Closed-form bounds for a C₂₃H₁₇ radical with four hexagons in the Hubbard model

The molecule is C₂₃H₁₇, with the SMILES [CH2]c1ccc(C=Cc2ccccc2)c2cc3ccccc3cc12. Its 23 carbons, numbered in that order, have one π orbital each, and the 26 bonds are 1–2–…–13, 14–15–…–23, 2–23, 5–14, 8–13, 14–23 and 16–21. The Hamiltonian is H = −t Σ hᵢⱼ + U Σ nᵢ↑nᵢ↓, where hᵢⱼ = Σσ (c†ᵢσ cⱼσ + h.c.) hops along a bond. Here t = 1 and U = 4, so energies are in units of t.

We bracket E₀, the lowest energy of this finite lattice model with 23 π electrons, from the bond graph and its spectrum. Working figures are rounded, while bounds come from interval arithmetic.

Bounds are rounded outwards (lower ones down, upper ones up), and working figures to the nearest. Gaps and percentages come from the printed bounds.

The graph is bipartite, with the 12 atoms 1, 3, 5, 7, 9, 11, 13, 15, 17, 19, 21 and 23 on one sublattice and 11 on the other, so by Lieb's theorem the ground state has spin 1/2. Its adjacency matrix A has one zero eigenvalue, and the others are ±x, where y = x² solves y¹¹ − 26y¹⁰ + 289y⁹ − … − 231 = 0. So x = 2.4744, 2.1671, 2.0685, 1.6869, 1.4651, 1.3449, 1.1736, 1 (twice), 0.6709 and 0.5236. Dropping the repulsion gives E₀ ≥ −2Σx ≥ −31.150.

Langer and Mattis's bound splits H − 23 by spin, into two copies of Tσ + Σsᵢ(nᵢσ − ½), where Tσ is one spin's hopping and sᵢ = 2nᵢ,−σ − 1 = ±1 is conserved. With s the diagonal matrix of those signs, each is at least −½tr√(A² + 1 − (As + sA)). Changing sign on one sublattice reverses only the last term, so by concavity it can be dropped:
E₀ ≥ 23 − tr√(A² + 1) ≈ 23 − 2(2.6688 + 2.3867 + 2.2975 + 1.9610 + 1.7738 + 1.6759 + 1.5419 + 2×1.4142 + 1.2042 + 1.1288) − 1 = −16.9340, and the certified bound is E₀ ≥ −16.935.

Counting closed walks avoids the eigenvalues. From tr A² = 52, Jensen's inequality gives E₀ ≥ 23 − 23√(52/23 + 1) ≥ −18.534. The graph has 26 bonds, 36 two-bond paths, 49 three-bond paths, seven three-armed stars and four 6-cycles, so tr A⁴ = 2×26 + 4×36 = 196 and tr A⁶ = 2×26 + 12×36 + 6×49 + 12×7 + 12×4 = 910. The Gauss rule with these moments of y = x² has nodes at the roots of 902y² − 5369y + 4452, 0.9958 and 4.9565, with weights 15.6537 and 7.3463. It can only overestimate √(y + 1), whose fourth derivative is negative, so E₀ ≥ −17.044, which recovers 93% of the 1.599 that Jensen lost.

For upper bounds, let the two spins fill the negative levels of −A with opposite staggered potentials ±Δ. At Δ = 1.5, with ω = √(x² + Δ²), each eigenvalue ±x contributes −x²/ω to the hopping energy and Δ/ω to the total staggered moment.

x | eigenvalues | ω | x²/ω | Δ/ω
2.4744 | 2 | 2.8936 | 2.1159 | 0.5184
2.1671 | 2 | 2.6356 | 1.7819 | 0.5691
2.0685 | 2 | 2.5551 | 1.6746 | 0.5871
1.6869 | 2 | 2.2574 | 1.2606 | 0.6645
1.4651 | 2 | 2.0968 | 1.0237 | 0.7154
1.3449 | 2 | 2.0146 | 0.8978 | 0.7446
1.1736 | 2 | 1.9046 | 0.7232 | 0.7876
1.0000 | 4 | 1.8028 | 0.5547 | 0.8320
0.6709 | 2 | 1.6432 | 0.2739 | 0.9129
0.5236 | 2 | 1.5888 | 0.1726 | 0.9441
0.0000 | 1 | 1.5000 | 0.0000 | 1.0000

The hopping energy is −22.0672, and the moment per atom is m = 0.74850. Each atom's double occupancy is (1 − mᵢ²)/4, and uneven moments only lower the total, so this spin-density wave's repulsion is at most 23(1 − m²) ≈ 10.1142, and E₀ ≤ −11.952. A self-consistent unrestricted determinant reaches −12.003, with |n↑ − n↓| = 0.88 (1), 0.78 (7), 0.77 (3, 4, 6, 9, 13, 15, 17, 20, 22), 0.76 (10, 11, 12, 18, 19), 0.68 (2, 5, 14, 23) and 0.67 (8, 16, 21) on the atoms in brackets.

A product of singlets puts the six-electron ground state on the hexagons {2, 3, 4, 5, 14, 23}, {8, 9, 10, 11, 12, 13} and {16, 17, 18, 19, 20, 21} (at most −3.6687 each) and the two-electron one on 6–7 (2 − √8 = −0.8284), and leaves one electron on each of atoms 1, 15 and 22. The other seven bonds average to zero, so E₀ ≤ −11.834.

With the unrestricted determinant, −16.935 ≤ E₀ ≤ −12.003, a gap of 41% of that state's binding energy from separate atoms. The ground state is also a trial state at any other U′, with energy E₀ + (U′ − 4)D, where D = Σ⟨nᵢ↑nᵢ↓⟩. Langer and Mattis's bound is −28.550 at U′ = 0.5 and −7.663 at U′ = 12.5, so (−7.663 + 12.003)/8.5 ≤ D ≤ (−12.003 + 28.550)/3.5. The mean double occupancy D/23 therefore lies between 0.022 and 0.206.